Delsarte–Yudin and Cohn–Woo three-point bounds for 42 axes on ℝP⁷ with the frame potential (1 − r²)⁵

N = 42 undirected axes in ℝ⁸ act as classical particles. Two at an angle θ have the distance r = sin θ. The energy E sums (1 − r²)⁵ over all 861 pairs, and E₀ is its minimum.

Bounds are rounded outwards (lower ones down, upper ones up). The percentages that pairs and triples leave or close come from the printed bounds.

With t = cos²θ, a pair has f(t) = t⁵. The zonal polynomials of ℝP⁷ are P₁ = (8t − 1)/7, P₂ = (40t² − 20t + 1)/21, P₃ = (896t³ − 840t² + 180t − 5)/231, P₄ = (3840t⁴ − 5376t³ + 2240t² − 280t + 5)/429, … By the addition theorem, each structure factor S_k = 1 + (1/21) Σ_pairs P_k(t) is a sum of squares. For h = Σ c_k P_k,
E = 882 c₀ − 21 h(1) + Σ_pairs (f − h) + 21 Σ_(k≥1) c_k S_k,
so E₀ ≥ 882 c₀ − 21 h(1) if h ≤ f and c₁, c₂, … ≥ 0.

Where should h touch f? The uniform moments are ⟨t^j⟩ = 1/8, 3/80, 1/64, … If S₁ to S_m vanished, a particle's 41 partners would have Σ t^j = 42⟨t^j⟩ − 1 = 17/4, 23/40, −11/32, … up to j = m. Rule m, the Gauss or Radau quadrature for these sums, puts w partners at each root t of a polynomial. As f's derivatives are nonnegative, its Hermite interpolant there is an h ≤ f. Each has c_k ≥ 0, and proves E₀ ≥ 21 Σ w f. The last column is the rule's own 1 + Σ w P_(m+1)(t), which no real configuration can make negative. All entries are calculated from the unrounded t and w.
m | polynomial | t (w) | f(t) | lower bound | S_(m+1)
1 | 164t − 17 | 0.104 (41) | 1.197×10⁻⁵ | 0.0103 | −0.26
2 | t(170t − 23) | 0 (9.59), 0.135 (31.41) | 0, 4.533×10⁻⁵ | 0.0299 | 1.6
At m = 3, 40t² + 120t − 13 has a root outside (0, 1). Rule 2 has S₄ = 0.83, S₅ = 0.91, S₆ = 1.2, S₇ = 0.85, S₈ = 1.1, and nothing negative up to k = 14, so by duality those degrees add nothing.

For an explicit h of degree 2, round the nodes to 0, 0.15, 0.15 (doubled where h is tangent). Calculated unrounded and shown to 7 decimals, f's divided differences are
order 0: 0, 0.0000759, 0.0000759
order 1: 0.0005063, 0.0025313
order 2: 0.0135
h = 0.0005063t + 0.0135t(t − 0.15)
= −0.0015188t + 0.0135t²
= 0.0003164 + 0.0045773 P₁ + 0.0070875 P₂.
Here f − h = t(t − 0.15)² f⁽³⁾(ξ)/6 ≥ 0, h(1) = 0.011981 and E₀ ≥ 0.027.

Could real particles follow rule 2? Call its shells A, B. The polynomials ℓ_a = Σ ℓ_ak P_k that are 1 on shell a and 0 on the others are 0.0761 − 6.4674 P₁, 0.9239 + 6.4674 P₁. Sums of their products would be uniform averages, so a pair in shell c, at t, would carry 42 Σ ℓ_ak ℓ_bk P_k(t)/n_k − ℓ_a(1)δ_bc − ℓ_b(1)δ_ac triangles with the other sides a and b, where n_k = 1, 35 counts harmonics. The table uses the unrounded t and ℓ.
ab on c | Gram determinant (best signs) | count
AA on A | 1 | 5.855
AB on A | 0.865 | 2.732
BB on A | 0.729 | 28.681
AA on B | 0.865 | 0.834
AB on B | 0.729 | 8.753
BB on B | 0.694 | 21.66
The counts aren't all integers.

For three distinct particles x, y, z let u = x·y, v = x·z, p = y·z − uv and q = (1 − u²)(1 − v²). The zonal polynomials of the azimuths about x become Q₀ = 1, Q₁ = p, Q₂ = (7p² − q)/6, Q₃ = (3p³ − pq)/2, Q₄ = (33p⁴ − 18p²q + q²)/16, Q₅ = (143p⁵ − 110p³q + 15pq²)/48, … Averaged over triples, for i, j of the parity of k, M_k[i, j] = 40⟨u^i v^j Q_k⟩ + ⟨u^(i+j) (1 − u²)^k⟩ is positive semidefinite, by the same addition theorem, and the Gram determinant requires q ≥ p². A semidefinite program adds this up to total degree D, and interval arithmetic verifies its bound.
D | moments | nearest shells t (w) with w > 0.06, uncertified | lower bound | seconds
8 | 14 | 0 (9.6), 0.14 (31.4) | no gain | 0.2
12 | 33 | 0 (9.6), 0.14 (31.4) | no gain | 0.5
16 | 63 | 0 (9.6), 0.14 (31.4) | no gain | 1.2
20 | 107 | 0 (9.6), 0.14 (31.4) | no gain | 6.8

The best of 1000 numerical descents has, numerically, the same distances around every particle. Its pairs lie at t = 0 (×84), 0.044 (×84), 0.052 (×168), 0.082 (×21), 0.103 (×84), 0.141 (×168), 0.165 (×168), 0.180 (×84), where f = 0, 1.650×10⁻⁷, 3.738×10⁻⁷, 3.629×10⁻⁶, 1.178×10⁻⁵, 5.499×10⁻⁵, 0.0001223, 0.0001882 (at the unrounded t). Its verified energy gives 0.0299 ≤ E₀ ≤ 0.0468. Pairs alone leave 36% of the upper bound. Triples close 0% of that at D = 8, 0% at D = 12, 0% at D = 16 and 0% at D = 20, leaving 36%.